Casimir bounds for a Heisenberg magnet on an infinite decorated chain of three sites per cell

Site i has spin sᵢ and spin vector Sᵢ (ħ = 1). H is the sum of h over all shifts of the site numbers by multiples of 3. Enclose the ground-state energy per cell, e₀, for
  (a) h = S₁·S₂ + S₂·S₃ + 3S₂·S₄ + 2S₂·S₅ + 3S₂·S₆ + S₃·S₆, with all spins 1/2
  (b) h = 3S₁·S₂ + 2S₂·S₃ + S₂·S₄ + S₂·S₅ + 2S₂·S₆ + 2S₃·S₆, with all spins 1/2
  (c) h = 4S₁·S₂ + S₂·S₃ + S₂·S₄ + S₂·S₅ + 4S₂·S₆ + S₃·S₆, with spin 1 on site 1; 1/2 on sites 2 and 3

Bounds are rounded outwards (lower ones down, upper ones up). Percentages come from the rounded numbers as printed.

(a) Giving each term its own lowest eigenvalue, e₀ ≥ −33/4. Larger blocks can do better, and the addition of angular momenta solves some of them. Translates of a term count as the same term.

If the spins of two groups of sites add up to p ≥ q, the scalar product of their spin vectors is at least −q(p + 1). Allowing stars (a site with some of its neighbours), write h as the sum of the left sides in
  (1/2)S₄·S₂ ≥ −(1/2)·(1/2)·(3/2) = −3/8
  (3/2)S₂·(S₄ + S₆) ≥ −(3/2)·(1/2)·2 = −3/2
  S₅·(S₂ + S₄ + S₆ + S₇ + S₈ + S₉) ≥ −(1/2)·4 = −2
  (1/2)S₆·(S₂ + S₃ + S₉) ≥ −(1/2)·(1/2)·(5/2) = −5/8
The shared terms add up: 1/2 + 3/2 + 1 = 3 for S₂·S₄; 3/2 + 1 + 1/2 = 3 for S₂·S₆; 1·2 = 2 for S₂·S₅; (1/2)·2 = 1 for S₃·S₆. So e₀ ≥ −9/2 = −4.5.

Over all pairs of a group with total spin S, Σ Sᵢ·Sⱼ = [S(S+1) − Σ sᵢ(sᵢ+1)]/2. Allowing fully connected groups, write h as the sum of the left sides in
  (3/2)S₂·(S₄ + S₆) ≥ −3/2
  (1/2)S₅·(S₂ + S₇ + S₈ + S₉) ≥ −(1/2)·(1/2)·3 = −3/4
  S₂·S₃ + S₂·S₆ + S₃·S₆ ≥ (3/4 − 3·(3/4))/2 = −3/4
  S₂·S₄ + S₂·S₅ + S₄·S₅ ≥ −3/4
Here 3/2 + 1/2 + 1 = 3 for S₂·S₄, S₂·S₆; (1/2)·2 + 1 = 2 for S₂·S₅. So e₀ ≥ −15/4 = −3.75. Allowing bipartite blocks (two groups with every bond between them) gains nothing.

For an upper bound, take the state, repeated every six sites, with
  S₄ + S₆ (spin 1) and S₂ coupled to spin 1/2 up, with scalar product −1 and ⟨S₂ᶻ⟩ = −1/6, ⟨S₄ᶻ⟩ = ⟨S₆ᶻ⟩ = 1/3
  S₇ + S₉ (spin 1) and S₅ coupled to spin 1/2 down, with scalar product −1 and ⟨S₅ᶻ⟩ = 1/6, ⟨S₇ᶻ⟩ = ⟨S₉ᶻ⟩ = −1/3
In a group of sites at its largest spin p, Sᵢ acts as sᵢ/p times the group's spin, and an inner bond gives sᵢsⱼ. The moments follow from a rule: if spins p and q are coupled to total spin S with Sᶻ = S, the first has the mean z component [S(S+1) + p(p+1) − q(q+1)]/(2S + 2). A bond between separate factors of the state gives ⟨Sᵢᶻ⟩⟨Sⱼᶻ⟩. Two cells give e₀ ≤ [(−1/3)·(−1/6) + (−1/6)·(−1/3) + 3·(−1/2) + 2·(−1/6)·(1/6) + 3·(−1/2) + (−1/3)·(1/3) + (1/3)·(1/6) + (1/6)·(1/3) + 3·(−1/2) + 2·(1/6)·(−1/6) + 3·(−1/2) + (1/3)·(−1/3)]/2 = −55/18 ≤ −3.0555.

Hence −3.75 ≤ e₀ ≤ −3.0555, a gap of 23% of the trial energy's depth below the spectrum's mean (at 0). A ring of 12 sites gives −3.211 (uncertified).

(b) Term by term, e₀ ≥ −33/4.

Allowing stars, write h as the sum of the left sides in
  2S₁·S₂ ≥ −2·(1/2)·(3/2) = −3/2
  (1/2)S₂·(S₁ + S₃ + S₄ + S₆) ≥ −3/4
  (1/2)S₅·(S₂ + S₄ + S₆ + S₇ + S₈ + S₉) ≥ −(1/2)·(1/2)·4 = −1
  S₆·(S₂ + S₃ + S₅ + S₉) ≥ −(1/2)·3 = −3/2
Here 2 + 1/2 + 1/2 = 3 for S₁·S₂; 1/2 + 1/2 + 1 = 2 for S₂·S₃, S₂·S₆; 1/2 + 1/2 = 1 for S₂·S₄; (1/2)·2 = 1 for S₂·S₅; 1·2 = 2 for S₃·S₆. So e₀ ≥ −19/4 = −4.75.

Allowing fully connected groups, write h as the sum of the left sides in
  2S₁·S₂ ≥ −3/2
  2[S₂·S₃ + S₂·S₆ + S₃·S₆] ≥ 2(3/4 − 3·(3/4))/2 = −3/2
  S₂·S₄ + S₂·S₅ + S₄·S₅ ≥ −3/4
Here 2 + 1 = 3 for S₁·S₂. So e₀ ≥ −15/4 = −3.75. Allowing bipartite blocks gains nothing.

For an upper bound, take the state, repeated every six sites, with
  the singlets S₁·S₂ = S₃·S₆ = S₄·S₅ = −3/4
Two cells give e₀ ≤ [3·(−3/4) + 2·(−3/4) + 3·(−3/4)]/2 = −3.

Hence −3.75 ≤ e₀ ≤ −3, a gap of 25% of the trial energy's depth below the spectrum's mean (at 0). A ring of 12 sites gives −3.336.

(c) Term by term, e₀ ≥ −41/4.

Allowing stars, write h as the sum of the left sides in
  (1/2)S₁·S₂ ≥ −(1/2)·(1/2)·2 = −1/2
  (5/2)S₂·(S₁ + S₆) ≥ −(5/2)·(1/2)·(5/2) = −25/8
  (1/2)S₂·(S₁ + S₃ + S₄ + S₆) ≥ −1
  (1/2)S₅·(S₂ + S₄ + S₆ + S₇ + S₈ + S₉) ≥ −(1/2)·(1/2)·5 = −5/4
  (1/2)S₆·(S₂ + S₃ + S₉) ≥ −(1/2)·(1/2)·(5/2) = −5/8
Here 1/2 + 5/2 + 1/2 + 1/2 = 4 for S₁·S₂; 5/2 + 1/2 + 1/2 + 1/2 = 4 for S₂·S₆; 1/2 + 1/2 = 1 for S₂·S₃, S₂·S₄; (1/2)·2 = 1 for S₂·S₅, S₃·S₆. So e₀ ≥ −13/2 = −6.5.

Allowing fully connected groups, write h as the sum of the left sides in
  S₁·S₂ ≥ −(1/2)·2 = −1
  2S₂·(S₁ + S₆) ≥ −2·(1/2)·(5/2) = −5/2
  (1/2)S₂·(S₁ + S₄ + S₆) ≥ −(1/2)·(1/2)·(7/2) = −7/8
  (1/2)S₅·(S₂ + S₄ + S₇ + S₈ + S₉) ≥ −(1/2)·(1/2)·(9/2) = −9/8
  S₂·S₃ + S₂·S₆ + S₃·S₆ ≥ −3/4
Here 1 + 2 + 1/2 + 1/2 = 4 for S₁·S₂; 2 + 1/2 + 1/2 + 1 = 4 for S₂·S₆; 1/2 + 1/2 = 1 for S₂·S₄; (1/2)·2 = 1 for S₂·S₅. So e₀ ≥ −25/4 = −6.25. Allowing bipartite blocks gains nothing.

For an upper bound, take the state, repeated every three sites, with
  S₁ + S₆ (spin 3/2) and S₂ coupled to spin 1 up, with scalar product −5/4 and ⟨S₁ᶻ⟩ = 5/6, ⟨S₂ᶻ⟩ = −1/4, ⟨S₆ᶻ⟩ = 5/12
This gives ⟨h⟩ = 4·(−5/6) + (−1/4)·(5/12) + (−1/4)·(5/6) + (−1/4)·(−1/4) + 4·(−5/12) + (5/12)·(5/12) = −731/144 ≤ −5.0763.

Hence −6.25 ≤ e₀ ≤ −5.0763, a gap of 23% of the trial energy's depth below the spectrum's mean (at 0). A ring of 9 sites gives −5.134.